Quantum bond vibrations in a C₁₅H₉ skeleton with one four-membered ring and three six-membered rings

In a Su–Schrieffer–Heeger model without Coulomb terms, 15 π electrons in all, each of spin ½, move on 15 carbon atoms, bonded along 1–2–3–4–5–6–7–8–3, 1–15–14–4, 5–13–12–11–10–6, 7–9–10. The one-electron matrix h has −t on each of the 18 bonds, and each t is the coordinate of its own untruncated oscillator, with the potential (t − 1)²/κ and the quantum ω. In units of an unstrained bond's hopping, κ = 0.6 and ω = 0.2. Enclose the ground energy E, counted from the free oscillators' zero-point energy.

Bounds are rounded outwards (lower ones down, upper ones up), and both terms of a bond's energy are rounded so as to lower it. The tables' gaps come from the printed numbers.

At t = 1, det(x + h) = x(x¹⁴ − 18x¹² + 124x¹⁰ − 421x⁸ + 754x⁶ − 702x⁴ + 308x² − 49). The occupied Hückel levels are −2.570, −2.074, −1.668, −1.381, −1.190, −0.786, −0.609, 0, the last singly, which before rounding give −20.557. A Lewis structure that doubles 1–15, 3–8, 4–14, 5–13, 6–10, 7–9, 11–12, at t = 1.6, gives E ≤ −7·2.6 = −18.2.

At any geometry the electrons' energy is at least −tr|X|, with X = h − μ, and tr|X| ≤ tr(A + XA⁻¹X)/2 for every matrix A > 0. That is quadratic in the t's, so H lies above a set of softened harmonic oscillators. For μ = 0 and a diagonal A, each atom adds −A/2. A bond gains −ct², with c the mean of 1/A on its two atoms, and its ground energy is −c/(1 − κc) + (ω/2)(√(1 − κc) − 1).
A = 2.2, as in McClelland's bound, gives E ≥ −15·1.1 − 18(0.625 + 0.0148) = −28.0164. Better, take A = 2 on the nine atoms with two bonds and 2.4 on the six atoms with three bonds:
five bonds of type 2–2: c = 1/2, 1 − κc = 7/10, energy −0.7143 − 0.0164
eight bonds of type 2–3: c = 11/24, 1 − κc = 29/40, energy −0.6322 − 0.0149
five bonds of type 3–3: c = 5/12, 1 − κc = 3/4, energy −0.5556 − 0.0134
So E ≥ −(9·2 + 6·2.4)/2 − 5·0.7307 − 8·0.6471 − 5·0.569 = −27.8753.

From above, relaxing the bonds to t = 1 + κp, with p the bond order, moves the levels to −3.39, −2.79, −2.26, −1.88, −1.62, −1.10, −0.89, 0, at an elastic cost of 3.651. From the unrounded levels, that determinant gives E ≤ −24.195, and mixing in states with one phonon and one electron–hole pair gives E ≤ −24.306 (20 ms). The tables give upper minus lower bound relative to the upper bound's gain over Hückel, here 3.749. The choice A = |X|, with μ at the Fermi level, makes the inequality exact at one geometry, but here μ lies on the half-filled level, so |X| is singular. The first two rows are worked above, and the last bound is a separate certificate with a full matrix A.
A | E ≥ | gap
a number | −28.0164 | 99%
by number of bonds | −27.8753 | 95%
optimized (7 ms) | −24.854 | 15%

The optimized A leaves frequencies of 0.33 to 0.88 times ω. Against the determinant it loses 0.659, 30% of that in the potential's minimum and 70% in zero-point energy, while the phonon admixture gains 0.111. Uncertified:
bonds | relaxed t | mean t in the lower bound
1–2, 7–8 | 1.43 | 1.42
1–15 | 1.37 | 1.36
2–3 | 1.34 | 1.33
3–4 | 1.33 | 1.32
3–8 | 1.30 | 1.30
4–5 | 1.25 | 1.25
4–14 | 1.36 | 1.36
5–6 | 1.39 | 1.37
5–13 | 1.33 | 1.33
6–7 | 1.20 | 1.20
6–10 | 1.26 | 1.26
7–9 | 1.29 | 1.29
9–10 | 1.28 | 1.28
10–11 | 1.39 | 1.38
11–12 | 1.37 | 1.37
12–13 | 1.43 | 1.41
14–15 | 1.42 | 1.42

one change | range of relaxed t | E ≥, optimized A | E ≤ | gap
ω = 0.03 | as above | −24.437 | −24.213 | 6.1%
ω = 0.3 | as above | −25.079 | −24.353 | 19%
ω = 0.5 | as above | −25.499 | −24.436 | 27%
ω = 1 | as above | −26.459 | −24.597 | 46%
κ = 0.1 | 1.04 to 1.07 | −21.341 | −21.185 | 25%
κ = 0.2 | 1.07 to 1.14 | −22.060 | −21.812 | 20%
κ = 0.3 | 1.10 to 1.21 | −22.767 | −22.437 | 18%
κ = 1.2 | 1.34 to 1.89 | −28.981 | −28.035 | 13%
κ = 1.5 | 1.40 to 2.13 | −31.043 | −29.899 | 12%